A particle in a floor plan of 13 rectangles

· · A · · ·
· B C D E F
· G H · · ·
I J K · · ·
· L M · · ·

The columns are 2, 4, 1, 4, 1 and 2 wide, and the rows, from the top, 4, 3, 1, 1 and 2 high. Bound the lowest eigenvalue λ of the continuum −∇² in the lettered region, with ψ = 0 on its walls. How is the kinetic energy shared between the directions?

Bounds, including the ranges in percent, are rounded outwards (lower ones down, upper ones up). Gaps and those ranges come from the printed bounds.

Enlarging the region lowers λ, so the enclosing 14×11 box gives λ ≥ π²(1/196 + 1/121) ≥ 0.1319. Rounding it into a disc of the same area 62 also lowers it (Faber–Krahn), so λ ≥ 2.4048²π/62 ≥ 0.2930. Along a wall-to-wall chord of length ℓ, the kinetic energy is at least π²/ℓ² per unit probability. Summed over the axis-parallel chords through a point, 1/ℓ² is 1/144 + 1/121 = 265/17424 in C; 1/144 + 1/49 = 193/7056 in B; 1/121 + 1/49 = 170/5929 in K; 1/49 + 1/49 = 2/49 in J; 1/121 + 1/25 = 146/3025 in H and M; 1/49 + 1/25 = 74/1225 in G and L; and no less in A, D, E, F and I. So λ ≥ 265π²/17424 ≥ 0.1501.

The inscribed 5×7 rectangle BCGHJKLM gives λ ≤ 74π²/1225 ≤ 0.5963. A better trial state mixes the normalized ground states of two rectangles, each extended by zero: u₁ on BCGHJKLM (5×7, level 0.5963) and u₂ on BCDEF (12×3, level 1.166). Where they overlap, (∫uᵢuⱼ, ∫∇uᵢ·∇uⱼ) is (0.239, 0.0646) for u₁u₂. These are rounded to the safe side, and ψ = 20u₁ + 3u₂ has ∫ψ² ≥ 437.68 and ∫|∇ψ|² ≤ 256.766, so λ ≤ 0.5867.

Hersch's method gives each shared edge its own number p, and adds p∫ψ² over that edge to the energy on one side and −p∫ψ² on the other, which changes nothing in total. Each rectangle then separates into intervals with these Robin coefficients at their ends (∞ at walls), and λ is at least the lowest rectangle's level. The table gives each interval's two coefficients and its ground state, with rounded constants and coordinates measured within the rectangle, and adds up the exact levels, each rounded down.

rectangle | x ends: ground state | y ends: ground state | level ≥
A | (∞, ∞): sin(πx) | (−3.05, ∞): sinh(3.05(4−y)) | 9.869 − 9.303 = 0.566
B | (∞, 0.35): sin(0.537x) | (−0.04, ∞): sin(0.497(3−y)) | 0.288 + 0.246 = 0.534
C | (−0.35, 0.75): sin(0.348(1−x) + 0.43) | (0.43, 3.05): sin(0.649(3−y) + 0.21) | 0.121 + 0.420 = 0.541
D | (−0.75, 0.76): sinh(0.750(4−x) + 2.5) | (∞, ∞): sin(πy/3) | −0.563 + 1.096 = 0.533
E | (−0.76, 0.82): sinh(0.743(1−x) + 1.5) | (∞, ∞): sin(πy/3) | −0.553 + 1.096 = 0.543
F | (−0.82, ∞): sinh(0.739(2−x)) | (∞, ∞): sin(πy/3) | −0.546 + 1.096 = 0.550
G | (∞, 0.7): sin(0.607x) | (0.13, 0.04): cos(0.407y − 0.31) | 0.368 + 0.165 = 0.533
H | (−0.7, ∞): sin(0.921(1−x)) | (0.26, −0.43): cosh(0.546y + 0.52) | 0.847 − 0.299 = 0.548
I | (∞, −3.05): sinh(3.05x) | (∞, ∞): sin(πy) | −9.303 + 9.869 = 0.566
J | (3.05, 0.81): sin(0.582x + 0.19) | (0.4, −0.13): cos(0.447y − 0.73) | 0.339 + 0.199 = 0.538
K | (−0.81, ∞): sin(0.741(1−x)) | (0.35, −0.26): sinh(0.0312y + 0.089) | 0.548 − 0.001 = 0.547
L | (∞, 0.89): sin(0.631x) | (∞, −0.4): sin(0.380y) | 0.398 + 0.144 = 0.542
M | (−0.89, ∞): sin(0.568(1−x)) | (∞, −0.35): sin(0.460y) | 0.322 + 0.211 = 0.533

Hence λ ≥ 0.533, set by D, G and M. Subdividing tightens this. Each row below uses the optimal p on its grid for the lower bound, and Rayleigh–Ritz with piecewise biquadratic functions for the upper one. Graded parts grow as 1:3:5:… from both ends.

parts per side | numbers p | functions | lower | upper | gap/upper | time
1 | 15 | 31 | 0.537 | 0.568 | 5.5% | 10 ms
2 equal | 82 | 165 | 0.543 | 0.561 | 3.2% | 20 ms
4 equal | 372 | 745 | 0.5499 | 0.5577 | 1.4% | 70 ms
8 equal | 1576 | 3153 | 0.5533 | 0.5569 | 0.65% | 0.2 s
8 graded | 1576 | 3153 | 0.5548 | 0.5565 | 0.31% | 0.3 s
16 graded | 6480 | 12961 | 0.55593 | 0.55640 | 0.084% | 0.9 s

The certificate's 0.533 closes 91% of the gap between Faber–Krahn's 0.2930 and the upper bound 0.55640.

Let T be the ground state's kinetic energy along the x axis. Multiplying that term by t is the same as dividing lengths along the axis by √t, and the new level is at most 0.55640 + (t − 1)T.

t | lower | upper | hence
0.25 | 0.29404 | 0.29423 | T ≤ 0.350
0.64 | 0.43362 | 0.43408 | T ≤ 0.342
0.81 | 0.49205 | 0.49266 | T ≤ 0.339
1.21 | 0.62366 | 0.62464 | T ≥ 0.320
1.44 | 0.6951 | 0.6964 | T ≥ 0.315
4 | 0.47 | 1.21 | T ≥ −0.0288

With 0.55593 ≤ λ ≤ 0.55640, T is 57% to 61% of λ along x (the best trial state has 59.4%).